Extinction rate of a population with double branching, drift and coalescence

Each site of an infinite chain is empty (0) or holds a particle (1). Strings of adjacent sites change as follows:
1 → 0 at rate 1
010 → 111 at rate 0.5
01 → 10 at rate 1.5
11 → 10 and 11 → 01 at rate 2 each
Bound the gap α above the empty state: the supremum of the rates at which the mean particle number decays exponentially from every finite start.

Bounds are rounded outwards (lower ones down, upper ones up). The percentage width comes from the printed bounds.

Let [w] count the occurrences of a pattern w, with * for any site, and let a prime denote the expected rate of change. Empty sites can be eliminated, as in [10] = [1] − [11]. Then
[1]′ = −6[11] + [111]
[11]′ = [1] − 9.5[11] + 2.5[1*1] − 4[111] − 0.5[1*11] − 0.5[11*1] + [1111]
[1*1]′ = 0.5[1] + 0.5[11] − 5[1*1] − 3.5[111] + 2.5[1**1] − 4[1*11] − [11*1] − 0.5[1**11] + 0.5[1*111] − 0.5[11**1] + 0.5[111*1]
[111]′ = 0.5[1] − [11] + [1*1] − 13[111] + 1.5[11*1] − 4[1111] − [11*11] + [11111]

Lower bounds. These equations need not close. It is enough to find a combination F, at least a multiple of the particle number, with F′ ≤ −γF in every finite configuration; then α ≥ γ.
- F = [1] has F′ = −6[11] + [111]. On the configurations 1, 11, 101, 111, 1001, 1011, 1101, 1111, −F′/F is 0, 3.00, 0, 3.67, 0, 2.00, 2.00, 4.00. In general −F′ = 5[11] + [011] ≥ 0, which does not show decay.
- F = 15[1] − 7[11] = 8[1] + 7[01] has F′ = −7[1] − 23.5[11] − 17.5[1*1] + 43[111] + 3.5[1*11] + 3.5[11*1] − 7[1111]. On the configurations 1, 11, 101, 111, 1001, 1011, 1101, 1111, −F′/F is 0.47, 1.63, 1.05, 1.37, 0.47, 1.54, 1.54, 1.22. In general −F′ − 0.46F = 0.1[1] + 1.22[11] + 22[011] + 14[101] + 3.5[0011] + 3.5[0101] ≥ 0, so α ≥ 0.46.
- F = 30[1] − 21[11] − 4[1*1] + 8[111] = 13[1] + 9[01] + 4[001] + 4[010] has F′ = −19[1] + 9.5[11] − 24.5[1*1] + 24[111] − 10[1**1] + 26.5[1*11] + 26.5[11*1] − 53[1111] + 2[1**11] − 2[1*111] + 2[11**1] − 8[11*11] − 2[111*1] + 8[11111]. On the configurations 1, 11, 101, 111, 1001, 1011, 1101, 1111, −F′/F is 0.63, 0.73, 1.12, 0.74, 0.80, 0.85, 0.85, 0.90. In general −F′ − 0.63F = 0.1[1] + 1.73[11] + 12.5[0101] + 0.02[0110] + 7.98[1001] + 10.52[1010] + 9.98[1111] + 1.98[00011] + 2[01001] + 4[01010] + 0.02[10010] ≥ 0, so α ≥ 0.63.

Upper bounds. Ending the process once its particles span more than 3 sites only speeds the decay. The shapes 1, 11, 101, 111 then have the generator G = [[−1.5,0,0,0.5], [6,−7.5,1.5,0], [2,1.5,−6,0], [0,6,5,−12.5]]. The vector f = (24, 26, 17, 21) has −Gf = (25.5, 25.5, 15, 21.5) ≤ 1.07f, so α ≤ 1.07. Widths 2, 4, 6, 9, 12 with f optimized give 1.50, 0.899, 0.784, 0.741, 0.7315 (the last in 4 s).

An F with F′ ≥ −γF likewise gives α ≤ γ. Linear programs over the patterns up to each length, verified in integers, give:
length | α ≥ | α ≤ | seconds
1 | none | 5.00 | 0.2
2 | 0.475 | 1.90 | 0.2
3 | 0.642 | 1.20 | 0.2
4 | 0.700 | 0.939 | 0.2
5 | 0.720 | 0.832 | 0.3
6 | 0.7269 | 0.783 | 0.7
8 | 0.7290 | 0.746 | 12

So 0.7290 ≤ α ≤ 0.7315, a width of 0.34% of the upper bound. Of the lengths tried, 2 is the first to prove exponential extinction.